Carrying a lower bound's operators from one geometry to the next: 6 electrons in 6 orbitals of germene with its C–Ge bond stretched to 2.80 Å

Germene (CH₄Ge, SMILES C=[GeH2]), with its C–Ge bond stretched from 1.80 to 2.80 Å. Bond lengths in Å: Ge–H5 1.50. We keep 6 electrons in 6 localized RHF/def2-SVP orbitals, and freeze the other 36. Filled in the mean field: 1 = σ(Ge–H5), 2 = sp(C), 3 = sp(Ge). Empty: 4 = p(Ge), 5 = p(C), 6 = σ*(Ge–H5).

Let a_p and b_p remove an up and a down electron from orbital p, and E_pq = a_p†a_q + b_p†b_q. Then H = Σ h_pq E_pq + ½ Σ (pq|rs) (E_pq E_rs − δ_qr E_ps) is defined by these rounded integrals, with h_pq = h_qp and (pq|rs) = (qp|rs) = (rs|pq). Any others are set to zero. That can drop small repulsion integrals, apart from their mean field, which we add to h. With that and the rounding, this H is only a model of the active space. Energies are in millihartree.
h11 = −1983, h22 = −1846, h33 = −1852, h44 = −1596, h55 = −1614, h66 = −1391, h12 = 18, h13 = −140, h14 = 10, h15 = 14, h16 = −14, h23 = −103, h24 = −7, h25 = −73, h26 = −4, h34 = 73, h35 = 5, h36 = −71, h45 = −8, h46 = 31, h56 = 40
(11|11) = 563, (11|22) = 171, (11|33) = 275, (11|44) = 300, (11|55) = 166, (11|66) = 475, (22|22) = 584, (22|33) = 258, (22|44) = 257, (22|55) = 490, (22|66) = 187, (33|33) = 416, (33|44) = 329, (33|55) = 259, (33|66) = 303, (44|44) = 352, (44|55) = 232, (44|66) = 307, (55|55) = 564, (55|66) = 181, (66|66) = 446
(13|13) = 12, (14|14) = 18, (15|15) = 5, (16|16) = 113, (23|23) = 11, (24|24) = 40, (25|25) = 52, (34|34) = 48, (35|35) = 38, (36|36) = 32, (45|45) = 8, (46|46) = 20, (56|56) = 4
(11|13) = 31, (11|14) = 6, (11|15) = 24, (11|16) = −94, (11|24) = −30, (11|25) = 9, (11|35) = −35, (11|36) = 49, (11|46) = −6, (11|56) = −18, (22|12) = −4, (22|13) = −6, (22|14) = −8, (22|15) = −24, (22|16) = 20, (22|23) = 17, (22|24) = 98, (22|25) = 6, (22|26) = 4, (22|34) = −37, (22|35) = 64, (22|36) = −8, (22|45) = 11, (22|56) = 5, (33|12) = −4, (33|13) = 8, (33|16) = 43, (33|23) = 9, (33|24) = −22, (33|25) = 24, (33|35) = −48, (33|36) = −6, (33|45) = 4, (33|46) = 6, (44|13) = 16, (44|16) = 36, (44|23) = 8, (44|24) = −24, (44|25) = 12, (44|34) = −12, (44|35) = −31, (44|36) = 13, (44|45) = 6, (55|12) = −4, (55|13) = −8, (55|14) = −5, (55|15) = −29, (55|16) = 18, (55|23) = 12, (55|24) = 84, (55|25) = 16, (55|34) = −22, (55|35) = 80, (55|36) = −9, (55|45) = 11, (55|56) = 7, (66|13) = 20, (66|15) = 19, (66|16) = −71, (66|24) = −30, (66|25) = 12, (66|35) = −39, (66|36) = 30, (66|46) = −4, (66|56) = −12
(12|25) = −4, (13|16) = 6, (13|24) = −5, (13|35) = −5, (13|36) = 17, (13|56) = −4, (14|16) = −5, (14|23) = −4, (14|34) = 15, (14|46) = 16, (15|16) = −10, (15|24) = −8, (15|35) = −8, (16|24) = −5, (16|34) = −4, (16|35) = −7, (16|36) = −7, (16|56) = 10, (23|25) = 15, (23|34) = −15, (23|45) = 8, (24|35) = 29, (24|36) = −4, (25|34) = 4, (25|45) = 14, (26|46) = −4, (34|35) = −7, (34|45) = −11, (34|46) = 14, (36|56) = −9

E₀ is the lowest energy of this finite-basis H for 6 electrons with total spin 0. ⟨H⟩ is linear in the moments γ_pq = ⟨E_pq⟩ and Γ(pq|rs) = ⟨E_pq E_rs⟩ − δ_qr γ_ps, the spin-free one- and two-electron reduced density matrices (RDMs). As H is real, we can take the state to be real, with γ_pq = γ_qp and Γ(pq|rs) = Γ(rs|pq) = Γ(qp|sr). Minimizing ⟨H⟩ over all values of the moments that meet a chosen set of necessary conditions is a semidefinite program, and gives a lower bound (the variational 2-RDM method, or bootstrap).

Our operators are the excitations E_pq, the triplet excitations M_pq = √6 b_p†a_q, the singlet pairs S_pq = b_q a_p + b_p a_q, the triplet pairs T_pq = √6 a_q a_p, the hole pairs S† and T†, and c_p = √2 a_p and c†. The square roots only clear fractions. Averaging a state over all directions of its spin leaves γ and Γ unchanged, so we always do so, for trial states too. Then γ and Γ determine the averages of our operators' products. Normal ordering gives
⟨M_pq†M_rs⟩ = 3δ_pr γ_qs − Γ(qp|rs) − 2Γ(qs|rp)
⟨S_pq†S_rs⟩ = Γ(pr|qs) + Γ(ps|qr)
⟨T_pq†T_rs⟩ = Γ(pr|qs) − Γ(ps|qr)
For holes, add 2δ_pq w_rs + 2δ_rs w_pq − δ_ps w_rq − δ_rq w_ps to each Γ(pq|rs), where w = δ − γ.

The N-representability conditions that we impose are:
- Sum rules, two for the number of electrons and one for the total spin: Σ γ_pp = 6, Σ_r Γ(pq|rr) = 5γ_pq and Σ_r Γ(pr|rq) = −γ_pq.
- Box bounds: 0 ≤ γ_pp ≤ 2, 0 ≤ Γ(pp|qq) ≤ 4, and any other γ is within ±1 and Γ within ±2.
- ⟨A†A⟩ ≥ 0 for each single operator A above.
- The square O†O has ⟨O†O⟩ ≥ 0 for every real combination O of the operators in a chosen basis, so that their moment matrix ⟨A†B⟩ is positive semidefinite. It has a block for each type of operator, and the constant 1 counts as type E. Complete blocks give the P (S, T), Q (S†, T†) and G (E, M) conditions.

This H is small enough to diagonalize, so we do that first. To make a trial state, we take the main kets of the exact lowest state, and optimize and round their amplitudes. This trial state, which we don't normalize, gives an upper bound. In its kets, pq creates the singlet pair a_p†b_q† + a_q†b_p†, and pp creates a_p†b_p†.
ψ = 100|11 22 33⟩ − 28|11 24 35⟩ + 20|11 22 35⟩ − 19|11 24 33⟩ − 14|11 25 34⟩ − 13|11 33 55⟩ + 10|15 24 33⟩ − 9|11 22 44⟩ − 9|11 22 55⟩ − 9|22 33 66⟩ + 8|11 22 45⟩ − 8|11 33 44⟩ − 8|15 22 33⟩ + 7|11 33 45⟩ − 5|11 23 55⟩ + 4|11 22 34⟩ − 4|11 23 44⟩ + 4|11 24 55⟩ − 4|11 25 33⟩ − 4|11 35 44⟩ + 4|11 44 55⟩ + 4|14 25 33⟩ − 3|13 22 55⟩ + 3|24 35 66⟩ − 2|11 22 66⟩ + 2|13 22 45⟩ + 2|22 33 56⟩ − 2|22 35 66⟩ + 2|24 33 66⟩ + |11 24 36⟩ + |11 26 33⟩ + |11 26 35⟩ + |12 33 55⟩ − |13 22 66⟩ + |13 24 55⟩ − |14 22 33⟩ + |14 26 35⟩ + |15 33 44⟩ + |16 22 35⟩ − |22 33 55⟩ − |24 33 56⟩ + |25 34 66⟩
Its energy is U ≈ −7087.868, and its correlation energy, counted from its first ket, is 59. The orbitals hold 1.95, 1.72, 1.73, 0.27, 0.31 and 0.02 electrons. By the gap we mean U minus the lower bound, and by a gain or loss a rise or fall of the lower bound. We also solve with complete blocks beforehand, and use that bound and E₀ to judge our progress and decide when to stop.

We start from 21 operators, and add 31 by a quick search that, after each solve, takes the candidate with the highest estimated gain per operator. That gives this basis:
Complete blocks: S†
Block E: all but the constant, E23, E25, E26, E31, E32, E41, E43, E45, E46, E51, E52, E54, E61, E62, E64 and E65
Block S: S36, S44, S66
Block T: T12, T23, T24, T25, T34, T35, T36, T45
The bound is then −7223.4.

At each step we look for single operators or small groups that would rule out the current minimizer, and shortlist them, mainly by cheap estimates that use ψ. We try each candidate by solving again, and keep the one that raises the bound most per operator. Those that we show or work through are picked afterwards: the winner, and a sample that favours large gains and violations. Choices are made before rounding, and ties or very near ties are broken arbitrarily. Gains, losses and computed bounds follow from the rounded gaps, so a very small gain or loss shows as zero. Moments, matrix entries, weights and other diagnostics are each rounded from unrounded values, so they can disagree in the last digits, or show as zero when small. Numbers are computed in floating point unless they are called proved. Proved bounds are rounded outwards, and the windows between them come from the printed numbers, as do percentages. By the minimizer we mean the optimal moments, taken near their analytic centre if they aren't unique.

In tables, O combines the new operators, and perhaps some already in the basis, so that its square has a negative average at the minimizer.

Steps 1 to 17, showing only what we keep:
step | gap | add | O | ⟨O†O⟩ | in ψ | gain
1 | 135.5 | E61 | E16 − 0.9 E34 + 0.5 E61 − 0.4 E35 | −0.33 | 0.40 | 18.1
2 | 117.4 | E25, E52, E54 | E66 − 0.8 E25 − 0.6 E54 − 0.5 E52 | −3.6 | 0.24 | 41.5
3 | 75.9 | E46 | E46 + 0.8 E55 | −1.5 | 0.23 | 8.9
4 | 67.0 | E26 | E26 − E46 | −0.61 | 0.012 | 9.2
5 | 57.8 | E65 | E56 + 0.9 E65 | −1.7 | 0.27 | 6.7
6 | 51.1 | E45 | E45 + 0.9 E54 + 0.7 E44 | −0.46 | 0.69 | 5.2
7 | 45.9 | E43 | E34 + 0.7 E26 − 0.5 E22 + 0.4 E33 + 0.3 E43 − 0.3 E45 | −0.080 | 0.10 | 4.4
8 | 41.5 | E64 | E26 − 0.9 E14 − 0.9 E64 | −0.34 | 0.21 | 3.6
9 | 37.9 | E23 | E23 + 0.7 E15 + 0.7 E45 − 0.5 E43 + 0.3 E54 | −0.17 | 0.24 | 3.3
10 | 34.6 | E32 | E12 − 0.7 E15 + 0.6 E32 − 0.3 E35 | −0.068 | 0.049 | 2.8
11 | 31.8 | E31 | E66 + 0.9 E11 − 0.9 E55 − 0.84 E33 + 0.7 E31 − 0.3 E23 | −0.035 | 0.10 | 1.7
12 | 30.1 | E51 | (no short one found with round coefficients and a sizeable violation) | – | – | 1.6
13 | 28.54 | T16 | T16 − 0.7 T36 | −0.030 | 0.021 | 1.01
14 | 27.53 | T15 | T24 + T35 − 0.4 T15 − 0.3 T25 − 0.3 T34 | −0.12 | 0.047 | 1.00
15 | 26.53 | E62 | E14 + 0.4 E64 + 0.3 E34 + 0.1 E62 + 0.07 E43 | −0.0064 | 0.035 | 0.67
16 | 25.86 | E41 | (no short one found with round coefficients and a sizeable violation) | – | – | 0.57
17 | 25.29 | T14 | T34 + 0.9 T25 − 0.9 T45 − 0.6 T23 − 0.4 T14 − 0.22 T12 | −0.030 | 0.17 | 0.57

Step 18. The gap is 24.72. We try 44 candidates, and show 4.
The off-diagonal moments that lower the minimizer's energy most, relative to ψ, are Γ(22|24) = −0.47 (−0.38 in ψ; coefficient 196 in ⟨H⟩, counting every term with this moment), Γ(16|16) = −0.27 (−0.17 in ψ; coefficient 113 in ⟨H⟩) and γ13 = 0.122 (0.087 in ψ; coefficient −280 in ⟨H⟩).
Gains from some candidates: M11 and M31 → 0.66; S11 and S33 → 1.02; S23, S34 and S55 → 0.67; S55 → 0.13.
A larger group can help where its members can't. So when progress is slow, we may also add many of a block's operators at once, and repeatedly drop those that the certificate needs least. Of the groups along the way that are small enough for one step (never over 14) and keep over 15% of the gain that the pruning starts with, we take the one that gains most per operator. Blocks that are hardly violated or lack fewer than four operators are left out. A dash means that the operators added gain too little to be worth pruning, or that pruning left no such group.
block | lowest eigenvalue if complete | missing operators | gain from all | group left by pruning | its gain | per operator
M | −0.42 | 36 | 8.22 | M16, M31, M35, M36, M42, M44, M55, M61 | 1.99 | 0.25
S | −0.29 | 18 | 7.00 | S11, S22, S24, S33, S35, S55 | 3.29 | 0.55
T | −0.031 | 4 | 0.20 | – | – | –
T† | −0.039 | 15 | 1.27 | – | – | –
We keep S11, S22, S24, S33, S35 and S55.

Steps 19 and 20, showing only what we keep:
step | gap | add | O | ⟨O†O⟩ | in ψ | gain
19 | 21.43 | T26 | T24 + 0.8 T26 + 0.5 T25 − 0.5 T45 − 0.25 T23 − 0.1 T12 | −0.032 | 0.11 | 0.39
20 | 21.04 | S23, S34 | S55 − 0.8 S34 − 0.2 S23 + 0.2 S33 + 0.1 S22 | −0.092 | 0.077 | 0.67

At step 15 we also tried adding many operators at once and pruning them, but got no better small group. With 28 operators added, the gap is 20.37. We stop here to keep the program small. The gap misses our target of 18.31 by a factor of about 1.11, so we loosen our target for the next geometry by that factor. We try removing each operator in turn, and drop S34, S36, S12†, S46†, S56† and T36, which add little. The gap is then 21.95.

The dual solution is a certificate: it writes ⟨H⟩ as the bound plus nonnegative terms, such as weighted squares. A term's slack is its value in ψ, so the slacks add up to the gap and show where the bound, or ψ, falls short. In a tight certificate, an operator's square can therefore have a large weight only if the operator nearly annihilates ψ. A certificate's split into squares isn't unique, so squares that we quote in different places can come from different splits.

The sum-of-squares certificate for the conditions that we chose, rounded to rational numbers and verified in exact arithmetic, proves E₀ ≥ −7109.82. These are some of its main squares:
weight | operator | slack
227 | E16 − 0.29 E11 − 0.25 E66 + 0.17 E33 + … | 2.6
89 | E55 + 0.91 E22 + 0.72 E24 − 0.62 E11 + … | 2.1
32 | S22† + 0.28 S23† + 0.23 S35† + 0.19 S55† + … | 0.5
5.9 | T25 − 0.88 T45 + 0.81 T34 + 0.6 T26 + … | 0.7
Since E16 takes an electron from the nearly empty σ*(Ge–H5), it nearly annihilates ψ, and its square averages to only 0.018 there.
To see why E22 and E11 go together, note that E22|11 22 33⟩ = E11|11 22 33⟩. So this ket of ψ is annihilated by E22 − E11. Its square averages to 0.35 in ψ, against 3.2 for E22 alone.
Note that S22†|11 33 55⟩ = S55†|11 22 33⟩. These kets have amplitudes −13 and 100 in ψ, so they cancel in S22† + 0.13 S55†. Its square averages to 0.057 in ψ, against 0.10 for S22† alone.

With the trial state, we have proved −7109.82 ≤ E₀ ≤ −7087.86, a window of 21.96, or 37% of ψ's correlation energy. Our earlier diagonalization gave E₀ ≈ −7091.00, so the lower bound is off by 18.82 and the upper by 3.14.

The next geometry: 6 electrons in 6 orbitals of germene with its C–Ge bond stretched to 3.90 Å. We number each geometry's orbitals to match the last as well as we can, by their names, integrals and mean-field density, and carry each operator over by those numbers. H now has these integrals:
h11 = −1909, h22 = −1631, h33 = −1728, h44 = −1484, h55 = −1418, h66 = −1303, h12 = 1, h13 = −142, h14 = −3, h15 = −4, h16 = 1, h23 = −11, h25 = 28, h26 = 2, h34 = −36, h35 = −4, h36 = −78, h45 = 1, h46 = −8, h56 = −12
(11|11) = 570, (11|22) = 125, (11|33) = 283, (11|44) = 306, (11|55) = 114, (11|66) = 472, (22|22) = 622, (22|33) = 177, (22|44) = 152, (22|55) = 531, (22|66) = 138, (33|33) = 435, (33|44) = 347, (33|55) = 157, (33|66) = 315, (44|44) = 362, (44|55) = 135, (44|66) = 312, (55|55) = 609, (55|66) = 125, (66|66) = 439
(13|13) = 12, (14|14) = 18, (16|16) = 112, (24|24) = 2, (25|25) = 64, (34|34) = 62, (36|36) = 36, (46|46) = 20
(11|12) = 3, (11|13) = 22, (11|14) = −2, (11|15) = −5, (11|16) = −97, (11|23) = −3, (11|24) = 6, (11|25) = −4, (11|26) = −5, (11|35) = 7, (11|36) = 57, (11|56) = 2, (22|14) = 2, (22|15) = 4, (22|16) = 12, (22|24) = −25, (22|26) = 11, (22|34) = 18, (22|35) = −12, (22|36) = −10, (33|13) = 9, (33|16) = 44, (33|23) = −3, (33|24) = 8, (33|25) = −10, (33|26) = −3, (33|35) = 11, (33|36) = −7, (44|13) = 15, (44|15) = −2, (44|16) = 37, (44|23) = −3, (44|24) = 8, (44|25) = −5, (44|26) = −2, (44|34) = 3, (44|35) = 9, (44|36) = 14, (55|14) = 2, (55|15) = 5, (55|16) = 10, (55|24) = −22, (55|25) = −3, (55|26) = 10, (55|34) = 12, (55|35) = −14, (55|36) = −8, (55|56) = −2, (66|12) = 2, (66|13) = 12, (66|15) = −4, (66|16) = −69, (66|23) = −3, (66|24) = 6, (66|25) = −5, (66|26) = −4, (66|35) = 8, (66|36) = 33
(12|16) = −2, (13|16) = 10, (13|36) = 17, (14|34) = 16, (14|46) = 16, (16|36) = −11, (23|25) = −3, (23|34) = 3, (25|45) = −3, (34|45) = 2, (34|46) = 16

As before, we first diagonalize H, solve with complete blocks, and make a trial state:
ψ = 200|11 22 33⟩ − 42|11 33 55⟩ − 31|11 22 44⟩ − 19|22 33 66⟩ − 6|11 22 66⟩ + 6|11 44 55⟩ − 5|13 22 66⟩ + 4|33 55 66⟩ − 3|22 33 44⟩ + 3|22 44 66⟩ + 2|11 22 36⟩ − 2|11 23 55⟩ − |11 23 44⟩ + |11 55 66⟩ + |13 55 66⟩
Its energy is U ≈ −6628.534, and its correlation energy, counted from its first ket, is 36. The orbitals hold 1.98, 1.92, 1.95, 0.05, 0.08 and 0.02 electrons.

With the same 74 operators, the bound is −6637.85 and the gap is 9.32. This is what removing some of them would lose, for the last H and for this one:
operator | loss before | loss now
E14 | 9.5 | 3.84
S11 | 1.49 | 2.20
S44† | 4.92 | 4.24
S55† | 5.17 | 0.76
T23 | 1.25 | 0.00
T34 | 1.49 | 0.03
T45 | 1.24 | 0.01

Steps 1 to 3, showing only what we keep:
step | gap | add | O | ⟨O†O⟩ | in ψ | gain
1 | 9.32 | S13 | S66 − 0.2 S13 + 0.1 S11 | −0.027 | 0.047 | 2.25
2 | 7.07 | M13, M33 | M33 + 0.8 M13 | −0.12 | 0.017 | 1.51
3 | 5.56 | S16 | S66 − 0.8 S16 − 0.3 S44 + 0.1 S11 | −0.031 | 0.0068 | 0.73

If a square averages to −v at the minimizer, forcing it up to zero should raise the bound by about kv²/2, where k is its stiffness. A new operator often gains more than that, since it allows other squares too. One extra solve gives the stiffness of every square: 1/k = gᵀ(∇²Φ)⁻¹g, where g is the gradient of that average with respect to the independent moments, and Φ = −μ Σ log det is the interior-point solver's barrier, summed over the blocks and scalar inequalities, at the central path's point with μ = gap/200.

Step 4. The gap is 4.83. We try 30 candidates, and show 8.
Slack in each block or other part of the certificate, leaving out any that rounds to zero: single operators 0.09, E 2.74, M 0.57, S 0.48, S† 0.82, T 0.13.
Terms with most slack, taking at most one from each block: the square of E36 + 0.97 E11 + 0.72 E66 − 0.62 E22 + … with weight 28 has 0.7; the square of M13 + 0.98 M33 with weight 18 has 0.6; the square of S66 − 0.29 S16 + 0.12 S11 + 0.04 S33 + … with weight 159 has 0.41.
add | lowest eigenvector of the enlarged matrix | eigenvalue −v | eigenvector's square in ψ | k | kv²/2 | gain
M22, M44 | 0.7 M22 + 0.6 M44 − 0.3 M13 − 0.2 M33 | −0.026 | 0.0028 | 31 | 0.01 | 0.06
M32 | 0.7 M13 + 0.7 M33 + 0.09 M32 | −0.0016 | 0.019 | 1500 | <0.01 | 0.01
M36 | 0.7 M33 + 0.5 M36 + 0.4 M13 | −0.023 | 0.0058 | 390 | 0.10 | 0.48
M55 | 0.8 M33 + 0.5 M55 + 0.4 M13 | −0.0067 | 0.0038 | 110 | <0.01 | 0.01
S14 | 0.7 S55 − 0.5 S16 − 0.5 S44 + 0.2 S14 + … | −0.0027 | 0.0040 | 410 | <0.01 | 0.01
S36 | 0.7 S66 − 0.6 S36 − 0.2 S44 + 0.07 S11 + … | −0.011 | 0.010 | 590 | 0.04 | 0.06
S12† | 0.8 S12† − 0.4 S33† + 0.3 S23† + 0.2 S36† + … | −0.028 | 0.0035 | 100 | 0.04 | 0.08
T56 | 0.7 T45 − 0.7 T56 + 0.2 T25 − 0.2 T35 + … | −0.031 | 0.018 | 66 | 0.03 | 0.05
We keep M36, which moves an electron from σ*(Ge–H5) to sp(Ge) and flips its spin. Since M36 takes an electron from the nearly empty σ*(Ge–H5), it nearly annihilates ψ, and its square averages to only 0.010 there. The new certificate has M36 in the square of M13 + 0.92 M33 + 0.4 M36, with weight 24.

Step 5. The gap is 4.35. We try 45 candidates, and show 11.
(a) The minimizer has γ33 = 1.924 (1.950 in ψ) and Γ(33|36) = 0.06 (0.02 in ψ; coefficient −14 in ⟨H⟩). For A = M13, B = M33, C = M36 and D = M12,
⟨A†A⟩ = 3γ33 − 2Γ(11|33) − Γ(13|31) = 0.0376
⟨A†B⟩ = −3Γ(13|33) = −0.0412, ⟨B†B⟩ = 3γ33 − 3Γ(33|33) = 0.0570
⟨A†C⟩ = −3Γ(13|63) = 0.0003, ⟨B†C⟩ = 3γ36 − 3Γ(33|36) = −0.0273, ⟨C†C⟩ = 3γ66 − 2Γ(33|66) − Γ(36|63) = 0.062
⟨A†D⟩ = 3γ23 − 2Γ(11|23) − Γ(12|31) = −0.006, ⟨B†D⟩ = −Γ(12|33) − 2Γ(13|32) = −0.021, ⟨C†D⟩ = −Γ(12|63) − 2Γ(13|62) = 0.007, ⟨D†D⟩ = 3γ22 − 2Γ(11|22) − Γ(12|21) = 0.067
So O = A + B + 0.4C + 0.3D has ⟨O†O⟩ = −0.0080, against 0.036 in ψ.
Adding M12 would give the enlarged matrix the lowest eigenvalue −0.0037, whose eigenvector's square has stiffness 240, which suggests a gain of less than 0.01. It gains 0.00.
(b) The minimizer has Γ(11|22) = 3.75 (3.79 in ψ) and Γ(22|33) = 3.66 (3.74 in ψ). For A = S12† and B = S23†,
⟨A†A⟩ = 2 − γ11 − γ22 + Γ(11|22) + Γ(12|21) = 0
⟨A†B⟩ = −γ13 + Γ(12|23) + Γ(13|22) = −0.016, ⟨B†B⟩ = 2 − γ22 − γ33 + Γ(22|33) + Γ(23|32) = 0.019
So O = A + 0.6B has ⟨O†O⟩ = −0.012, against 0.0013 in ψ.
Adding S12† would give eigenvalue −0.027 and stiffness 85, so we expect 0.03. It gains 0.05.
(c) The minimizer has Γ(46|55) = −0.031 (0.000 in ψ; coefficient 0 in ⟨H⟩), Γ(45|56) = 0.020 (0.000 in ψ; coefficient 0 in ⟨H⟩), Γ(44|55) = 0.029, Γ(45|54) = −0.015, Γ(55|66) = 0.017 and Γ(56|65) = −0.005. For O = T56 − 0.8 T45,
⟨O†O⟩ = [Γ(55|66) − Γ(56|65)] + 0.64[Γ(44|55) − Γ(45|54)] − 1.6[Γ(45|56) − Γ(46|55)] = 0.022 + 0.028 − 0.082 = −0.032, against 0.0058 in ψ.
Adding T56 would give eigenvalue −0.034 and stiffness 60, so we expect 0.03. It gains 0.04.
Gains from other candidates: M25, M34 and M52 → 0.02; M31 and M44 → 0.05; M66 → 0.10; S36 → 0.07; S45 → 0.01; T13 → 0.04; T12†, T16† and T36† → 0.02; T14† and T34† → 0.00.
We keep M66, which flips the spin in σ*(Ge–H5). The new certificate has M66 in the square of M66 − 0.04 M33 − 0.03 M13 + …, with weight 94, and its cross terms with M66 supply 17 of the coefficient 36 of Γ(36|63) in ⟨H⟩.

Step 6. The gap is 4.25. We try 30 candidates.
As a check, we then solve for each operator not yet in block M, with these gains: M11 → 0.14; M12 → 0.00; M14 → 0.00; M15 → 0.02; M16 → 0.04; M21 → 0.01; M22 → 0.01; M23 → 0.00; M24 → 0.01; M25 → 0.00; M26 → 0.00; M31 → 0.05; M32 → 0.01; M34 → 0.00; M35 → 0.00; M41 → 0.00; M42 → 0.00; M43 → 0.00; M44 → 0.01; M45 → 0.00; M46 → 0.00; M51 → 0.00; M52 → 0.00; M53 → 0.00; M54 → 0.00; M55 → 0.01; M56 → 0.01; M61 → 0.04; M62 → 0.00; M63 → 0.18; M64 → 0.01; M65 → 0.01.
And for each not yet in block S: S12 → 0.00; S14 → 0.00; S15 → 0.00; S25 → 0.00; S26 → 0.01; S34 → 0.00; S36 → 0.05; S45 → 0.01; S46 → 0.00; S56 → 0.03.
The best of these is also the best of our candidates. We keep M63, which moves an electron from sp(Ge) to σ*(Ge–H5) and flips its spin. Note that M66|11 22 36⟩ = M63|11 22 33⟩. These kets have amplitudes 2 and 200 in ψ, so they cancel in M66 − 0.01 M63. Its square averages to 0.000025 in ψ, against 0.00055 for M66 alone. The new certificate has M63 in the square of M66 − 0.1 M33 − 0.09 M13 − 0.01 M63 + …, with weight 92.

Step 7. The gap is 4.07. We try 31 candidates, and show 10.
add | eigenvector | −v | in ψ | k | kv²/2 | gain
M11 | 0.7 M11 + 0.7 M66 + 0.1 M36 − 0.1 M13 + … | −0.0080 | 0.00060 | 880 | 0.03 | 0.13
M15 | 0.9 M66 + 0.4 M15 − 0.2 M33 − 0.2 M13 + … | −0.0038 | 0.0014 | 730 | 0.01 | 0.02
M31 | 0.7 M13 + 0.6 M33 + 0.2 M36 + 0.1 M31 + … | −0.0031 | 0.016 | 3400 | 0.02 | 0.04
M64 | M66 − 0.1 M64 − 0.06 M13 − 0.05 M33 + … | −0.0020 | 0.0015 | 2200 | <0.01 | 0.02
S26 | 0.7 S44 − 0.6 S26 − 0.3 S66 + 0.2 S24 + … | −0.010 | 0.011 | 91 | <0.01 | 0.01
S34 | 0.7 S55 − 0.7 S34 + 0.2 S22 − 0.05 S24 + … | −0.021 | 0.0007 | 13 | <0.01 | 0.00
S46 | 0.7 S46 + 0.6 S55 + 0.2 S44 + 0.2 S22 + … | −0.013 | 0.0043 | 15 | <0.01 | 0.00
S12† | 0.8 S12† − 0.4 S33† + 0.4 S23† − 0.2 S16† + … | −0.026 | 0.0019 | 110 | 0.04 | 0.05
T56 | 0.7 T45 − 0.6 T56 − 0.2 T35 + 0.2 T25 + … | −0.029 | 0.014 | 63 | 0.03 | 0.03
T16†, T36† | T16† + 0.2 T36† | −0.0050 | 0.0064 | 850 | 0.01 | 0.02
We keep M11, which flips the spin in σ(Ge–H5). The new certificate has M11 in the square of M66 + 0.25 M11 + 0.09 M36 + …, with weight 82.

Step 8. The gap is 3.94. We try 30 candidates, and show 10.
(a) The minimizer has Γ(13|31) = −1.908 (−1.930 in ψ; coefficient 12 in ⟨H⟩) and γ33 = 1.927 (1.950 in ψ). For A = M11, B = M13, C = M33 and D = M31,
⟨A†A⟩ = 3γ11 − 3Γ(11|11) = 0.002
⟨A†B⟩ = 3γ13 − 3Γ(11|13) = 0.008, ⟨B†B⟩ = 3γ33 − 2Γ(11|33) − Γ(13|31) = 0.043
⟨A†C⟩ = −Γ(11|33) − 2Γ(13|31) = −0.008, ⟨B†C⟩ = −3Γ(13|33) = −0.044, ⟨C†C⟩ = 3γ33 − 3Γ(33|33) = 0.055
⟨A†D⟩ = −3Γ(11|13) = −0.031, ⟨B†D⟩ = −3Γ(13|13) = −0.050, ⟨C†D⟩ = 3γ13 − 3Γ(13|33) = −0.005, ⟨D†D⟩ = 3γ11 − 2Γ(11|33) − Γ(13|31) = 0.18
So O = A + 0.8B + 0.7C + 0.4D has ⟨O†O⟩ = −0.022, against 0.045 in ψ.
Adding M31 would give eigenvalue −0.011 and stiffness 1700, so we expect 0.10. It gains 0.17.
(b) The minimizer has γ11 = 1.972 (1.981 in ψ) and Γ(11|16) = 0.017 (0.000 in ψ; coefficient −194 in ⟨H⟩). For A = M11, B = M13 and C = M16,
⟨A†A⟩ = 3γ11 − 3Γ(11|11) = 0.0016
⟨A†B⟩ = 3γ13 − 3Γ(11|13) = 0.0081, ⟨B†B⟩ = 3γ33 − 2Γ(11|33) − Γ(13|31) = 0.043
⟨A†C⟩ = 3γ16 − 3Γ(11|16) = −0.0091, ⟨B†C⟩ = 3γ36 − 2Γ(11|36) − Γ(13|61) = 0.001, ⟨C†C⟩ = 3γ66 − 2Γ(11|66) − Γ(16|61) = 0.08
So O = A − 0.2B + 0.1C has ⟨O†O⟩ = −0.0010, against 0.00083 in ψ.
Adding M16 would give eigenvalue −0.0032 and stiffness 3200, so we expect 0.02. It gains 0.05.
Gains from other candidates: M24 and M26 → 0.04; M25 and M52 → 0.03; M65 → 0.03; S36 → 0.02; S46 → 0.00; S56 → 0.02; S46† → 0.02; T56 → 0.03.
We keep M31, which moves an electron from σ(Ge–H5) to sp(Ge) and flips its spin. The new certificate has M31 in the square of M33 + 0.99 M13 + 0.89 M66 + 0.2 M31 + …, with weight 15, and its cross terms with M31 supply −11 of the coefficient −22 of Γ(16|63) in ⟨H⟩.

With 9 operators added, the gap is 3.77. We stop here, because the gap meets our loosened target of 3.93, though it misses the original one of 3.53. Complete blocks would leave 2.303. We try removing each operator in turn, and drop 17 that add little. We keep these, with a gap of 4.04:
Block E: all but the constant, E51 and E62
Block M: M11, M13, M31, M33, M36, M63, M66
Block S: S11, S13, S16, S22, S23, S33, S44, S55, S66
Block S†: all but S12†, S14†, S45†, S46† and S56†

The sum-of-squares certificate for the conditions that we chose, rounded to rational numbers and verified in exact arithmetic, proves E₀ ≥ −6632.58. These are some of its main squares:
weight | operator | slack
147 | S66 − 0.21 S16 + 0.11 S11 + 0.04 S44 + … | 0.26
131 | E22 + 0.99 E55 − 0.61 E11 − 0.57 E66 + … | 0.14
54 | E25 + 0.22 E52 − 0.09 E12 + 0.06 E11 + … | 0.09
39 | S33† + 0.69 S11† + 0.67 S13† + 0.19 S44† + … | 0.21
Note that S66|22 33 66⟩ = S11|11 22 33⟩. These kets have amplitudes −19 and 200 in ψ, so they cancel in S66 + 0.095 S11. Its square averages to 0.0083 in ψ, against 0.044 for S66 alone.

With the trial state, we have proved −6632.58 ≤ E₀ ≤ −6628.53, a window of 4.05, or 11% of ψ's correlation energy. Our earlier diagonalization gave E₀ ≈ −6628.78, so the lower bound is off by 3.80 and the upper by 0.25.

Here is a summary, with the gap that each H has if we give it the final basis, or complete blocks:
C–Ge in Å | gap at first | added | dropped | kept | gap then | with the final basis | with complete blocks
2.8 | 135.5 | 28 | 6 | 74 | 21.95 | 35.4 | 12.56
3.9 | 9.32 | 9 | 17 | 66 | 4.04 | 4.04 | 2.303